Anharmonic zero-point energy of ClSO

In dimensionless normal coordinates q ∈ ℝ³, without rotational and Coriolis terms, model ClSO by H = Σωᵢ(pᵢ² + qᵢ²)/2 + V₃ + V₄ + 0.04Σqᵢ⁶, with pᵢ = −i∂ᵢ. In cm⁻¹, ω₁ = 1176 (O–S stretch), ω₂ = 474 (S–Cl stretch) and ω₃ = 296 (bend), and

V₃ = −69q₁³ + 18q₁q₂² − 43q₁q₂q₃ + 27q₁q₃² − 19q₂³ − 16q₂²q₃ − 6.4q₂q₃² − 7.2q₃³,
V₄ = 4.8q₁⁴ − 3.9q₁²q₂² + 11q₁²q₂q₃ − 7.3q₁²q₃² + 1.2q₂⁴ + 2q₂²q₃² + 0.58q₃⁴.

These are the leading terms, rounded, of a fit to B3LYP/def2-TZVPP gradients, and the sextic wall is added by hand. Bound the lowest eigenvalue E. All claims are about this model, not about experiment.

Bounds, including any figure marked "at least", are rounded outwards (lower ones down, upper ones up), and the threshold for t is rounded up. Widths and percentages come from the printed numbers.

The wall is needed. Without it, the potential along q = t(1, 0, 1) is 736t² − 49.2t³ − 1.92t⁴, negative beyond t = 10.6, so a wave packet moved out there has arbitrarily low energy.

The harmonic ground state has energy 973, plus ¾(4.8 + 1.2 + 0.58) + ¼(−3.9 − 7.3 + 2) = 2.635 from V₄ and 0.225 from the wall. So E ≤ 975.86. At second order, V₃'s mean slopes lower this by 81²/2352 + 31.7²/948 + 18.8²/592 = 4.447, and its three-quantum states by 1.567 (1.012 from q₁³). The result, 969.846, is no bound.

For polynomials Wᵢ(q), ‖(∂ᵢ + Wᵢ)ψ‖² ≥ 0 says that pᵢ² ≥ ∂ᵢWᵢ − Wᵢ². So E ≥ L if the potential plus Σωᵢ(∂ᵢWᵢ − Wᵢ²)/2 − L is a sum of squares. A semidefinite program finds W and a Gram matrix of size 20, which are then made exact and checked. The slack is the distance from L to the best upper bound, 969.930, relative to the 5.93 by which the harmonic state lies above that.

terms in Wᵢ | coefficients | L | slack | time
linear | 12 | 663.0 | 5180% | 100 ms
linear, and qᵢ², qᵢ³ | 18 | 903.9 | 1110% | 90 ms
any quadratic (without qᵢ³) | 30 | 798.9 | 2880% | 100 ms
cubic in qᵢ and one other mode | 48 | 953.8 | 272% | 100 ms
any cubic | 60 | 969.66 | 4.6% | 200 ms

Ritz's method gives E ≤ 971.47 with up to 2 quanta (10 states), 969.935 with up to 4 quanta (35 states), 969.931 with up to 6 quanta (84 states) and 969.930 with up to 14 quanta (680 states).

The last certificate's largest terms are

W₁ ≈ 0.998q₁ − 0.058q₁² − 0.051 − 0.02q₂q₃ + 0.014q₃²
W₂ ≈ 1.001q₂ − 0.042 − 0.04q₂² − 0.026q₁q₃ − 0.025q₂q₃
W₃ ≈ 0.998q₃ − 0.044 + 0.034q₁q₃ − 0.025q₁q₂ − 0.024q₃²

To first order, −69q₁³ calls for 3·(−69)/3528 = −0.059 as the coefficient of q₁² in W₁; the optimum has −0.058. The dual program is a relaxation: it minimizes the energy over moments of q that obey just these inequalities. The next table gives the fall in L when one Wᵢ alone is kept linear, and uncertified moments for linear W / cubic W / the best Ritz state.

mode | loss | ⟨q⟩ | ⟨q²⟩ | ⟨q⁴⟩
1 (1176) | 110 | −0.041 / 0.069 / 0.069 | 0.668 / 0.511 / 0.510 | 34.22 / 0.72 / 0.79
2 (474) | 26 | 0.029 / 0.066 / 0.066 | 1.031 / 0.508 / 0.507 | 44.41 / 0.76 / 0.78
3 (296) | 7.6 | 0.024 / 0.063 / 0.063 | 1.201 / 0.507 / 0.507 | 70.56 / 0.78 / 0.77

Of the first row's slack, the second row (one-mode terms) removes 78%, and the fourth (those and pairs of modes) 95%. For this model of ClSO, 969.66 ≤ E ≤ 969.930, a width of 0.028% of E. The harmonic value 973 is too high by at least 3.0, and the second-order one is not excluded. With the wall raised from 0.04, the same methods give [970.02, 970.42] (width 0.40) at 0.12 and [971.0, 972.1] (width 1.1) at 0.4.

Gaps and ratios use the printed bounds unless stated. Intermediate decimals and uncertified values are each rounded from full precision. The final lower bound is the row 'any cubic', and needs its whole certificate, not just the terms printed.